Bosons in a Landau level at ν = 100 with V₀ and V₂ repulsion: bounds in the thermodynamic limit

Bosons are restricted to a Landau level of the infinite plane, at filling ν = 100. Pairs of relative angular momentum m have the energies V₀ = 1 and V₂ = 0.25, and the others none. The magnetic length is 1. Bound e, the least energy per particle of a translation-invariant state.

Bounds are rounded outwards (lower ones down, upper ones up). Gaps come from the printed numbers.

Uncorrelated bosons have e₀ = 2ν Σ V_m = 250. A condensate with one vortex per cell has e = ν Σ_G u(G) over the reciprocal lattice, with u = Σ V_m L_m(G²) exp(−G²/2) = (5/4 − (1/2) G² + (1/8) G⁴) exp(−G²/2). Averaged over translations, these bound e from above. Each u is taken at the unrounded G, and r collects the further shells and the rounding.
Triangular, G ≈ 0, 2.69, 4.67, 5.39: 100·[1.25 + 6·0.112 + 6·0.000931 + 6·4.59×10⁻⁵ + r] ≤ 192.61, with r ≈ −0.0018.
Square, G ≈ 0, 2.51, 3.54, 5.01: 100·[1.25 + 4·0.132 + 4·0.0275 + 4·0.000236 + r] ≤ 188.70, with r ≈ −0.002.
Rectangular of aspect 2 (the best of 32 further shapes), G ≈ 0, 1.77, 3.54, 3.96: 100·[1.25 + 2·0.190 + 4·0.0275 + 4·0.00941 + r] ≤ 177.82, with r ≈ 0.0005.

The pair projector on m has the Fourier transform 4π L_m(q²) exp(−q²/2), with Laguerre's L_m. A positive-definite interaction costs at least its Hartree energy less its self-energy, which for that projector is ν − (−1)^m per particle. Pairs with odd m don't occur, so their energies can be changed freely, and the others can be lowered. So use any pair energies w_m with w_m ≤ V_m for even m and P(x) = Σ w_m L_m(x) ≥ 0 for x = q² ≥ 0. Then e ≥ 99 Σ_even w_m + 101 Σ_odd w_m.
With w₀, …, w₃ = 1, 0.41, 0.25, 0, Σ w_m L_m(x) = 1.66 − 0.91 x + 0.25 x²/2!. An exact root count shows P ≥ 0, with a local minimum of 0.0038 at q ≈ 1.91. So e ≥ 99·1.25 + 101·0.41 ≥ 165.16.
With w₀, …, w₅ = 1, 0.458, 0.25, 0.069, 0, −0.01, Σ w_m L_m(x) = 1.767 − 1.115 x + 0.357 x²/2! + 0.031 x³/3! − 0.05 x⁴/4! + 0.01 x⁵/5!. An exact root count shows P ≥ 0, with local minima of 0.0019 at q ≈ 1.84 and 0.10 at q ≈ 3.72. So e ≥ 99·1.25 + 101·0.517 ≥ 175.96.

The table gives the best such bound, with w_m to six places, as more m are used, so its rows are separate certificates that can beat the more coarsely rounded working above. It also describes the dual optimum (uncertified): the rings where P = 0, which carry all its structure factor, and its pairs per particle in each channel, which would be 200 without correlations.
m ≤ | e ≥ | gap | first rings, q | pairs, m = 0, 2, … | time
1 | 99.00 | 109% | – | 99.0 | 80 ms
3 | 165.30 | 17% | 1.91 | 137, 113 | 0.2 s
5 | 176.12 | 2.4% | 1.84, 3.75 | 138, 153, 396 | 0.1 s
7 | 176.32 | 2.1% | 1.82, 3.73 | 139, 149, 391, 0 | 0.2 s
9 | 176.37 | 2.0% | 1.84, 3.70 | 138, 155, 386, 0.94 | 0.2 s
13 | 176.43 | 1.9% | 1.85, 3.68, 4.96 | 137, 157, 383, 6.29 | 0.2 s
21 | 176.47 | 1.9% | 1.85, 3.67, 4.57 | 137, 158, 382, 7.34 | 0.3 s
33 | 176.47 | 1.9% | 1.85, 3.67, 4.52 | 137, 158, 382, 8.12 | 0.6 s
So 176.47 ≤ e ≤ 177.82, with the lower bound from the row m ≤ 21, whose own certificate isn't printed. Gaps are shares of e₀ − 177.82 = 72.18, and include the trial state's error.

Other fillings, with m ≤ 21:
ν | e ≥ | e ≤ | best state tried
2/3 | 0.47 | 1.19 | rectangular of aspect 2
3/2 | 1.94 | 2.67 | rectangular of aspect 2
3 | 4.59 | 5.34 | rectangular of aspect 2
6 | 9.90 | 10.67 | rectangular of aspect 2
20 | 34.71 | 35.57 | rectangular of aspect 2